A one-dimensional cluster A₃B with contact forces

The real line holds three bosons A of mass 5 and one particle B of mass 2. H = Σpᵢ²/2mᵢ + Σgᵢⱼδ(xᵢ − xⱼ) over six pairs (ħ = 1), where g(AA) = −3 and g(AB) = −2. Is A₃B stable, and where is the bottom E of its spectrum?

Decimal bounds, including those on the margin of stability, are rounded outwards (lower ones down, upper ones up). Percentages come from the printed bounds.

A pair of reduced mass μ has the cusp exp(−κ|x|), with κ = −μg: κ(AA) = 3 × 5/2 = 15/2 and κ(AB) = 2 × 10/7 = 20/7. So A₂ is bound at −½ × 15/2 × 3 = −45/4 and AB is bound at −½ × 20/7 × 2 = −20/7.

Hall–Post: the internal kinetic energy is the sum of the pairs' relative ones with weights (mᵢ + mⱼ)/17, and each weight divides that pair's energy. That gives E ≥ −3 × (45/4)/(10/17) − 3 × (20/7)/(7/17) = −30651/392 ≥ −78.19133.

Barta: E is at least the least Hψ/ψ of any positive ψ. The product ψ of the six cusps cancels every δ, and decays in each gap at the rate a = Σκ of the pairs spanning it. With vᵢ = −∂ᵢ ln ψ/mᵢ, the two orderings up to reflection have
ordering | a | v | Hψ/ψ = −Σ½mv² | probability
AAAB | 125/7, 145/7, 60/7 | −25/7, −4/7, 17/7, 30/7 | −3125/98 − 40/49 − 1445/98 − 900/49 = −3225/49 | 25/37
AABA | 125/7, 145/7, 125/7 | −25/7, −4/7, 10/7, 25/7 | −3125/98 − 40/49 − 100/49 − 3125/98 = −3265/49 | 12/37
The least value, in AABA, proves E ≥ −3265/49 ≥ −66.63266. The probabilities go as 1/Πa, and averaging gives E ≤ −2445/37 ≤ −66.08108.

The v need not be a gradient. Squaring ∂ᵢ + mᵢvᵢ proves E ≥ −max Σ½mv² whenever the separation speeds of two neighbours, before and after their exchange, add up to at least −2g: 6 for AA and 4 for AB. The optimum rounds to this, with v reversed and negated in mirror images.
ordering | v | Σ½mv²
AAAB | −3.58, −0.58, 2.42, 4.31 | 66.0991
AABA | −3.56, −0.56, 1.44, 3.55 | 66.04785
In AAAB, for instance, AA has 2 × 3 = 6 and AB has 1.89 + 2.11 = 4 with AABA. Hence E ≥ −66.0991.

For an upper bound, let the rate in a gap depend freely on the two groups that it separates: a = 17.8 for A–A₂B, 8.6 for B–A₃ and 20.7 for A₂–AB.
ordering | probability | v | Σ½mv² | contacts Σga
AAAB | 0.6742 | −3.56, −0.58, 2.42, 4.3 | 65.66 | −53.4 − 62.1 − 17.2 = −132.7
AABA | 0.3258 | −3.56, −0.58, 1.45, 3.56 | 66.31 | −53.4 − 41.4 − 35.6 = −130.4
The unrounded entries give E ≤ −66.08122, and sums of 3, 8 and 24 such functions, with identical particles told apart and then symmetrized, give −66.08166, −66.08173 and −66.08180 (0.45 s).

Against E ≤ −66.08180, relative gaps are 18% for Hall–Post, 0.83% for Barta and 0.00061% for the unrounded v, whose bound is −66.08220 (8 ms). Uncertified, the optimum's multipliers (and the trial state) give probability 0.673 (0.674) to AAAB and 0.327 (0.326) to AABA, while ⟨δ⟩ is 10.61 (10.60) for AA and 6.12 (6.12) for AB.

The same bound on the fragments gives thresholds of −45 for B + A₃, at least −21.1346 for A + A₂B and −395/28 for A₂ + AB. So A₃B is stable, by at least 21.08180 and at most 21.08220, against B + A₃.